Is there a gap in a chain of 4 species with biased exchange?

Each site of an infinite chain has the states |0⟩, |1⟩, |2⟩, |3⟩, and H = Σhᵢ, where hᵢ acts on 2 consecutive sites as P₁ + P₂ + P₃ + P₄ + 2P₅ + P₆ + (1/4)P₇, with orthogonal projectors on
P₁: |01⟩ − 3|10⟩
P₂: |02⟩ − 2|20⟩
P₃: |03⟩ − 4|30⟩
P₄: |12⟩ − 4|21⟩
P₅: |13⟩ − 3|31⟩
P₆: 2|23⟩ − 3|32⟩
P₇: the span of |11⟩, |33⟩
Bound Δ, the infimum of the positive spectrum over all finite defects and domain walls between zero-energy states.

All bounds are rounded outwards (lower ones down, upper ones up). The percentage width comes from the printed bounds, as does the percentage after “at least”, which is rounded down.

The moves conserve the counts N(1), N(2) and N(3). Up to period 3, the repeating patterns on which no term acts are 0 and 2.

Upper bounds. H maps a finite defect in such patterns only to other shapes and positions of it, and any positive level among these is at least Δ (z is the Bloch phase per step, tried at ±1). A search of hundreds of defects for low levels gave these examples:
- …000 1 000… only hops, in steps of 1. On it 10H = 10 − 3z − 3z⁻¹. At z = 1 this is 2/5.
- …000 2 000… only hops, in steps of 1. On it 5H = 5 − 2z − 2z⁻¹. At z = 1 this is 1/5.
- …222 3 222… only hops, in steps of 1. On it 13H = 13 − 6z − 6z⁻¹. At z = 1 this is 1/13.

On 3 sites, h₁+h₂ splits the strings on which it acts into connected classes. Those with the lowest nonzero levels are:
011 101 110: [[7,−6,0], [−6,20,−6], [0,−6,23]]/20, characteristic polynomial 400x³ − 1000x² + 689x − 107, eigenvalues 0.219, 0.863, 1.42
012 021 102 120 201 210: [[27,−40,−51,0,0,0], [−40,194,0,0,−68,0], [−51,0,187,−68,0,0], [0,0,−68,146,0,−40], [0,−68,0,0,153,−51], [0,0,0,−40,−51,313]]/170, characteristic polynomial x(x − 2)(425x² − 850x + 351)², eigenvalues 0, (85 − √1258)/85 (×2), (85 + √1258)/85 (×2), 2
033 303 330 (and 1 more with this spectrum): [[21,−16,0], [−16,68,−16], [0,−16,81]]/68, characteristic polynomial 4624x³ − 11560x² + 8125x − 1317, eigenvalues 0.231, 0.902, 1.37
111 (and 1 more with this spectrum): 1/2
113 131 311 (and 1 more with this spectrum): [[9,−12,0], [−12,40,−12], [0,−12,41]]/20, characteristic polynomial 400x³ − 1800x² + 2081x − 378, eigenvalues 0.222, 1.57, 2.71
223 232 322: [[4,−6,0], [−6,13,−6], [0,−6,9]]/13, eigenvalues 0, 7/13, 19/13
233 323 332: [[29,−24,0], [−24,52,−24], [0,−24,49]]/52, characteristic polynomial 2704x³ − 6760x² + 4325x − 557, eigenvalues 0.172, 0.770, 1.56

A short certificate, checked exactly, is M = {h₁,h₂} + ΣᵢΣ_P aᵢ(P) g(P) Pᵢ ≥ 0, where h = Σg(P) P:
projector | g | a₁, a₂ | g − Σa
P₁ | 1 | 0.6, 0.34 | 0.06
P₂, P₃, P₆ | 1 | 0.5, 0.44 | 0.06
P₄ | 1 | 0.3, 0.64 | 0.06
P₅ | 2 | 0.45, 1.49 | 0.06
P₇ | 1/4 | 0.05, 0.14 | 0.06
The anticommutators have total weight 1 at distance 1, as in H², and farther terms commute and have products ≥ 0. So the translates of M add up to at most H² − 0.06H, and Δ ≥ 0.06.

Lower bounds. Let εₘ be the least nonzero level of m consecutive terms with open ends. Terms more than 1 apart commute, so their products are ≥ 0, and ‖h‖ ≤ 2. Squaring the block and adding its translates, as Knabe did, then gives Δ ≥ (mεₘ − 2)/(m − 1), which no length below makes positive. More flexibly, a semidefinite program makes Σᵢⱼhᵢhⱼ/(m − |i − j|) − γΣhᵢ/m + Y⊗1 − 1⊗Y ≥ 0 on the block, where Y acts on the excited states of m − 1 terms, within each class of strings that they connect. Over all translates Y cancels and only distant products are missing, so H² ≥ γH and Δ ≥ γ.
m | largest matrix | εₘ ≥ | in the class of | unknowns in Y | γ | seconds
2 | 6 | 0.1717 | 233 | 8 | 0.0769230 | 0.08
3 | 24 | 0.1372 | 2233 | – | not run | 0.04
4 | 60 | 0.1189 | 22233 | – | not run | 0.08
5 | 180 | 0.1081 | 222233 | – | not run | 0.4

What mattered at m = 2. Each version of that inequality is limited by a worst block state (uncertified), whose products at distance 0, 1, … add up to about the best γ, in units of its energy. With Y = 0 it has 35, 65% of its energy on successive terms, whereas Y forces equal shares.
version | % of its energy in the leading parts of h | products by distance | γ
Y = 0 | P₇: 86, P₆: 14 | 0.3558, −0.3349 | 0.0208
full | P₆: 100 | 1.0000, −0.9231 | 0.0769230

So 0.0769230 ≤ Δ ≤ 1/13, a width of under 0.001% of the upper bound. The level ε₅ exceeds Δ by at least 40%.